Spectral gap of a quantum graph with seven vertices and 15 wires

The wires are AG, CD, DE, FG of length 1; AE, AF, BD, BE, CF of length 2; AB, AC, BG, CG, DF, EG of length 3. The Hamiltonian is −d²/dx², with ψ continuous and outgoing slopes that add up to zero at each vertex, so λ₁ = 0. Bound the gap λ₂. Does deleting a wire raise it or lower it?

Bounds are rounded outwards (lower ones down, upper ones up). Percentages and ratios come from the printed bounds.

No single cut disconnects the graph, so rearrangement compares it with a ring of the same length 32: λ₂ ≥ π²/256 ≥ 0.0385.

From above, take ψ linear on each wire, with A = −1, B = 10, C = −6, D = 1, E = 5, F = −6, G = −2.

wire | ℓ | ∫ψ′² | ∫ψ | ∫ψ²
AB | 3 | 121/3 | 27/2 | 91
AC | 3 | 25/3 | −21/2 | 43
AE | 2 | 18 | 4 | 14
AF | 2 | 25/2 | −7 | 86/3
AG | 1 | 1 | −3/2 | 7/3
BD | 2 | 81/2 | 11 | 74
BE | 2 | 25/2 | 15 | 350/3
BG | 3 | 48 | 12 | 84
CD | 1 | 49 | −5/2 | 31/3
CF | 2 | 0 | −12 | 72
CG | 3 | 16/3 | −12 | 52
DE | 1 | 16 | 3 | 31/3
DF | 3 | 49/3 | −15/2 | 31
EG | 3 | 49/3 | 9/2 | 19
FG | 1 | 16 | −4 | 52/3
all | 32 | 1801/6 | 6 | 1997/3

With its mean removed, λ₂ ≤ (1801/6)/(1997/3 − 6²/32) = 7204/15949 ≤ 0.4517.

On all such functions, ∫ψ′² − 0.45∫ψ² has the diagonal (1.017, 0.1667, 0.8167, 1.783, 1.133, 1.133, 1.35) and the off-diagonals −1.075 for ℓ = 1, −0.65 for ℓ = 2 and −0.5583 for ℓ = 3. Of its pivots 1.02, −0.140, 1.18, 4.70, 3.08, 0.307, 0.175, one is negative, so these functions' gap exceeds 0.45. The rest of a general ψ vanishes at the vertices, adds its energy without a cross term, and costs at least π²/9. By Cauchy–Schwarz, 1/λ₂ ≤ 1/0.45 + 9/π², so λ₂ ≥ 0.3190. Dividing the wires into equal elements, the same two arguments give:

length | nodes | lower | upper | width/upper | time
1 | 24 | 0.368 | 0.384 | 4.2% | 3 ms
1/2 | 56 | 0.3708 | 0.3744 | 0.96% | 5 ms
1/4 | 120 | 0.37132 | 0.37221 | 0.24% | 10 ms
1/8 | 248 | 0.37144 | 0.37167 | 0.062% | 50 ms

On a wire of length ℓ, a solution of energy k² is fixed by its end values, which allows an exact count. The number of levels below k² is Σ⌊kℓ/π⌋ plus the number of negative Gaussian pivots of the vertex matrix with diagonal Σ cot kℓ and off-diagonals −1/sin kℓ.

Here every kℓ is below π, so only the pivots count.

k | pivots, A to G | count
0.60949 | 1.64, −0.445, 1.58, 5.50, 4.50, 0.330, 0.0033 | 1
0.6095 | 1.64, −0.445, 1.58, 5.49, 4.50, 0.330, −0.0031 | 2

The count alone gives 0.371478 ≤ λ₂ ≤ 0.371491, and its lower bound is 9.6 times the first one.

Deleting a wire removes both a connection and some length. The same count is repeated for each wire.

deleted | trial ψ at its vertices | new λ₂ ≥ | new λ₂ ≤ | change of midpoint
BG | 10, −2 | 0.34775 | 0.34776 | −6.4%
AB | −1, 10 | 0.35761 | 0.35762 | −3.7%
BD | 10, 1 | 0.31357 | 0.31358 | −16%
CD | −6, 1 | 0.24669 | 0.24670 | −34%
DF | 1, −6 | 0.36794 | 0.36795 | −0.95%
EG | 5, −2 | 0.36136 | 0.36137 | −2.7%
AE | −1, 5 | 0.34766 | 0.34767 | −6.4%
AC | −1, −6 | 0.37788 | 0.37789 | +1.7%
AF | −1, −6 | 0.35818 | 0.35819 | −3.6%
BE | 10, 5 | 0.36915 | 0.36916 | −0.63%
CG | −6, −2 | 0.39008 | 0.39009 | +5.0%
DE | 1, 5 | 0.30033 | 0.30034 | −19%
FG | −6, −2 | 0.31446 | 0.31447 | −15%
AG | −1, −2 | 0.36396 | 0.36397 | −2.0%
CF | −6, −6 | 0.40453 | 0.40454 | +8.9%

Among these, the largest rise is 8.9%, for CF, and the largest fall is 34%, for CD.